Consistent marginals for the spin-(1, ½) XYZ chain with a field along z

Each cell n ∈ ℤ has spins aₙ and bₙ of lengths 1 and ½ (ħ = 1), and

H = Σₙ [−aˣₙbˣₙ − bˣₙaˣₙ₊₁ − 0.5 (aʸₙbʸₙ + bʸₙaʸₙ₊₁) − 0.8 (aᶻₙbᶻₙ + bᶻₙaᶻₙ₊₁) − aᶻₙ − bᶻₙ].

Bound the ground-state energy per cell, e, by requiring a cluster's density matrix to look translation invariant.

Gaps and percentages come from the printed, rounded numbers, unless stated otherwise.

On the consecutive sites a₁, b₁, a₂, b₂, a₃ (written a₁…a₃), sharing each term equally among its copies gives

K = −(1/2) (aˣ₁bˣ₁ + aˣ₂bˣ₂ + bˣ₁aˣ₂ + bˣ₂aˣ₃ + bᶻ₁ + bᶻ₂) − (1/4) (aʸ₁bʸ₁ + aʸ₂bʸ₂ + bʸ₁aʸ₂ + bʸ₂aʸ₃) − (2/5) (aᶻ₁bᶻ₁ + aᶻ₂bᶻ₂ + bᶻ₁aᶻ₂ + bᶻ₂aᶻ₃) − (1/3) (aᶻ₁ + aᶻ₂ + aᶻ₃),

whose translates add up to H. The sectors of K begin at −2.323804 for even parity of the number of steps down from all spins up and −1.943 for odd. So e ≥ −2.32381 (bounds are verified and rounded outwards). Averaged over translations, the true state has the same reduced density matrix (marginal) on a₁b₁a₂ and a₂b₂a₃, and minimizing ⟨K⟩ under that condition raises the bound to −2.32012. To see what matters, each row below requires one more operator to have the same mean on all its copies in the cluster. Each was picked for its gain and simplicity, from up to 13 tried at that step.

operator | copies' means in the previous optimal density matrix | e ≥ | part of the full gain so far | lost if only this row is dropped (from unrounded values)
aᶻₙbᶻₙ | 0.492, 0.489 | −2.32349 | 9% | 46%
bᶻₙaᶻₙ₊₁ | 0.488, 0.494 | −2.32136 | 66% | 46%
(aˣₙ)² | 0.544, 0.516, 0.544 | −2.32059 | 87% | 31%
aᶻₙ | 0.994, 0.989, 0.994 | −2.32018 | 98% | 11%

The multipliers of these conditions add terms that cancel between translates. Rounded, they give the certificate

K′ = −0.5 aˣ₁bˣ₁ − 0.5 aˣ₂bˣ₂ − 0.5 bˣ₁aˣ₂ − 0.5 bˣ₂aˣ₃ − 0.25 aʸ₁bʸ₁ − 0.25 aʸ₂bʸ₂ − 0.25 bʸ₁aʸ₂ − 0.25 bʸ₂aʸ₃ + 0.32 aᶻ₁bᶻ₁ − 1.12 aᶻ₂bᶻ₂ − 1.12 bᶻ₁aᶻ₂ + 0.32 bᶻ₂aᶻ₃ − 0.23 aᶻ₁ − 0.54 aᶻ₂ − 0.23 aᶻ₃ − 0.5 bᶻ₁ − 0.5 bᶻ₂ + 0.03 (aˣ₁)² − 0.06 (aˣ₂)² + 0.03 (aˣ₃)².

The sectors of K′ begin at −2.320264 for even parity and −2.294 for odd. So e ≥ −2.32027. The last row's −2.32018 uses the multipliers before rounding, and the full −2.32012 uses all the conditions, in separate certificates.

Matrix-product states of bond dimension χ give e ≤ −2.319679 (χ = 2) and −2.319686 (χ = 4 to 32). The best product state found has −2.300000, so the correlation energy is about 0.019686. The table's three lower bounds impose no condition, equal means for the terms of H, and equal marginals. The gap from the third to −2.319686 is given relative to the correlation energy.

best cluster tried of each length | states | no condition | terms of H | marginals | gap | time
a₁b₁a₂ | 18 | −2.3277 | −2.3277 | −2.3277 | 41% | 0.03 s
a₁…b₂ | 36 | −2.32921 | −2.3215 | −2.3215 | 9.2% | 0.05 s
a₁…a₃ | 108 | −2.32381 | −2.32043 | −2.32012 | 2.2% | 0.08 s
a₁…b₃ | 216 | −2.3247 | −2.31988 | −2.31984 | 0.78% | 0.3 s
b₁…b₄ | 432 | −2.3236 | −2.319749 | −2.319737 | 0.26% | 3 s

Hence −2.319737 ≤ e ≤ −2.319686. The lower bound comes from the marginals on b₁…b₄, by a separate certificate that is not printed.

uncertified mean (a selection) | optimum on 5 spins | on 7 | trial state
aˣₙbˣₙ | 0.043 | 0.041 | 0.041
bˣₙaˣₙ₊₁ | 0.043 | 0.041 | 0.041
aʸₙbʸₙ | −0.038 | −0.037 | −0.037
bʸₙaʸₙ₊₁ | −0.038 | −0.037 | −0.037
aᶻₙbᶻₙ | 0.492 | 0.493 | 0.493
bᶻₙaᶻₙ₊₁ | 0.492 | 0.493 | 0.493
aᶻₙ | 0.992 | 0.993 | 0.993
bᶻₙ | 0.493 | 0.493 | 0.493

The optimum has entropy under 0.01 bits on a₁…a₃ but 0.07 on a₁b₁a₂, a drop that no translation-invariant state can have. On b₁…b₄ the drop is 0.068 bits.

With coefficient g on O = aᶻₙ + bᶻₙ, equal marginals within a₁…b₃ and freshly optimized trial states with χ ≤ 16 give:

g | e ≥ | e ≤ | product state | gap | ⟨O⟩ at the optimum | in the trial state
−0.25 | −1.2277 | −1.2227 | −1.1760 | 11% | 1.344 | 1.384
−0.5 | −1.58227 | −1.58127 | −1.55000 | 3.2% | 1.455 | 1.460
−1 | −2.31984 | −2.319686 | −2.300000 | 0.78% | 1.486 | 1.486
−1.5 | −3.064686 | −3.064646 | −3.050000 | 0.27% | 1.493 | 1.493
−2 | −3.811751 | −3.811735 | −3.800000 | 0.14% | 1.495 | 1.495